Stretching zero-point energy of 2,2,2-trichloroethanol

Consider the 8 bonds of 2,2,2-trichloroethanol (SMILES OCC(Cl)(Cl)Cl), with the dihedral C–C–O–H near 60°, leaving out all other motion: 1 is C–Cl (1.792 Å, a = 1.75 Å⁻¹); 2 is C–C (1.542 Å, a = 1.82 Å⁻¹); 3 is C–O (1.389 Å, a = 1.99 Å⁻¹); 4 is C–Cl (1.786 Å, a = 1.73 Å⁻¹); 5 is C–Cl (1.812 Å, a = 1.74 Å⁻¹); 6 is C–H (1.107 Å, a = 1.97 Å⁻¹); 7 is C–H (1.101 Å, a = 1.93 Å⁻¹); 8 is O–H (0.969 Å, a = 2.35 Å⁻¹). With Δrᵢ a bond's extension and aᵢ its Morse parameter, let xᵢ = aᵢΔrᵢ ∈ ℝ, pᵢ = −i∂/∂xᵢ and yᵢ = 1 − exp(−xᵢ). Wilson's kinetic matrix and B3LYP/def2-SVP force constants, rounded and without couplings under 0.4%, give symmetric matrices g and f. In cm⁻¹, H = p·gp + y·fy, with

p·gp = 5.78p₁² + 9.31p₂² + 9.74p₃² + 5.65p₄² + 5.71p₅² + 70.4p₆² + 67.5p₇² + 98.2p₈² − 2.9(p₁p₂ + p₁p₄ + p₂p₇) − 2.8(p₁p₅ + p₂p₅ + p₂p₆ + p₄p₅) − 4p₂p₃ − 3.2p₂p₄ − 4.4p₃p₆ − 3.3(p₃p₇ + p₆p₇) − 3.1p₃p₈,
y·fy = 24400y₁² + 30500y₂² + 39400y₃² + 25700y₄² + 22700y₅² + 32700y₆² + 36100y₇² + 36700y₈² + 3100y₁y₂ + 330(y₁y₃ + y₃y₄) + 7100y₁y₄ + 6900y₁y₅ + 6300y₂y₃ + 3600y₂y₄ + 4300y₂y₅ + 820y₂y₆ + 810y₂y₇ + 560y₃y₅ + 3500y₃y₆ + 2300y₃y₇ + 530y₃y₈ + 7300y₄y₅ − 250y₅y₈ + 440y₆y₇.

Bound its lowest eigenvalue E. All claims are about this model, not about experiment.

Bounds, including any figure marked "at least", are rounded outwards (lower ones down, upper ones up); within lower bounds, ε and d·η/2 are rounded up, and the bonds' energies down. The percentages below come from the printed numbers.

Uncoupled, each bond would be a Morse oscillator with energy √(gᵢᵢfᵢᵢ) − gᵢᵢ/4, in all 374.097 + 530.547 + 617.045 + 379.645 + 358.596 + 1499.661 + 1544.134 + 1873.855 = 7177.580. Since |2gᵢⱼpᵢpⱼ| ≤ ε(gᵢᵢpᵢ² + gⱼⱼpⱼ²) for ε = |gᵢⱼ|/√(gᵢᵢgⱼⱼ), and likewise for f, paying for the cross terms leaves the shares (0.304, 0.064, 0.588, 0.278, 0.316, 0.836, 0.853, 0.949) of the gᵢᵢ and (0.648, 0.679, 0.8, 0.635, 0.604, 0.931, 0.949, 0.988) of the fᵢᵢ. So E ≥ 166.24 + 110.93 + 423.44 + 159.71 + 156.83 + 1323.84 + 1390.07 + 1814.93 = 5545.99, and with one quantum in bond 2 the next level is at least 5766.96.

Completing a square with any vector field F(x) gives p·gp ≥ div F − F·g⁻¹F. Take F = N(y − η) for a matrix N with diagonal d, so that div F = Σdᵢ(1 − yᵢ), and put η = f⁻¹d/2. What remains is a quadratic form, and

E ≥ tr N − d·η/2 whenever f − Nᵀg⁻¹N ⪰ 0.

For N = diag(219.9, 284.2, 483.7, 219.8, 214.6, 1434.5, 1479.6, 1865.9) that matrix has the pivots 12500, 17200, 12900, 11700, 9590, 2260, 1050, 1.47, and E ≥ 6202.2 − 56.61. The choice N = √(gf) makes the matrix vanish. Its trace is half the sum of the harmonic frequencies 503.6, 750.7, 784.8, 1040.8, 1245.0, 3022.3, 3129.0, 3796.9, which before their rounding is at least 7136.55. It has d = (352.15, 510.32, 608.19, 356.28, 335.79, 1515.65, 1559.95, 1898.22) and η = (0.00531, 0.00629, 0.00533, 0.00497, 0.00527, 0.0227, 0.0212, 0.0258), whose unrounded values give d·η/2 ≤ 64.20.

From above, take the product of exp(−bᵢ(1 − mᵢ)xᵢ + bᵢyᵢ), with b = (64.97, 57.24, 63.6, 67.44, 63.05, 21.55, 23.13, 19.33) and means ⟨y⟩ = m = (0.00566, 0.00658, 0.00545, 0.00533, 0.00566, 0.0227, 0.0212, 0.0258). Its energy is 3557.98 (kinetic) + 3558.08 (variances) + 64.74 (m·fm). Ritz's method multiplies it by polynomials in y. Each distance below is to the best opposite bound, 7072.35 or 7073.15, relative to the anharmonic correction 64.20.

method | bound | distance | time
N diagonal | ≥ 6145.59 | 1440% | 30 ms
N on bonds that meet (34 entries) | ≥ 7058.7 | 23% | 70 ms
N full (64 entries) | ≥ 7072.35 | 1.2% | 20 ms
degree 0 (1 function) | ≤ 7180.8 | 169% | 60 ms
degree 2 (45 functions) | ≤ 7087.6 | 24% | 70 ms
degree 4 (495 functions) | ≤ 7075.2 | 4.4% | 100 ms
degree 6 (3003 functions) | ≤ 7073.15 | 1.2% | 200 ms

Temple's inequality cannot start, since 5766.96 is 1310 below the trial energy. So 7072.35 ≤ E ≤ 7073.15 for 2,2,2-trichloroethanol, and the uncoupled value is too high by at least 100.

Forcing some entries of N to zero, and maximizing its trace again, shows what the 5 kinds of pair with the largest |NᵢⱼNⱼᵢ| are worth; the loss is the fall in the lower bound. Couplings are relative to the geometric mean of the diagonal, and the correlation of the y's is the Ritz state's.

pairs | bonds | in g | in f | correlation | loss
(2,4) | C–C, C–Cl | −0.221 | 0.064 | −0.140 | 84
(1,2) | C–Cl, C–C | −0.198 | 0.057 | −0.125 | 77
(1,4) | C–Cl, C–Cl | −0.254 | 0.142 | −0.200 | 65
(2,3) | C–C, C–O | −0.210 | 0.091 | −0.152 | 61
(2,5) | C–C, C–Cl | −0.192 | 0.082 | −0.135 | 62

For other masses, recalculate the full N, and the Ritz value at degree 6 with b and m adapted to the new g. A deuteron on bond 6 makes g₆₆ = 37.97 and 6674.69 ≤ E ≤ 6675.51. A deuteron on bond 7 makes g₇₇ = 36.37 and 6662.85 ≤ E ≤ 6663.67. A deuteron on bond 8 makes g₈₈ = 52.05 and 6567.10 ≤ E ≤ 6567.90. In this model deuterium therefore prefers bond 8 (O–H), by at least 94 cm⁻¹.

Gaps and ratios use the printed bounds unless stated. Intermediate decimals and uncertified values are each rounded from full precision. The final lower bound is that of the full N, kept to eight decimals.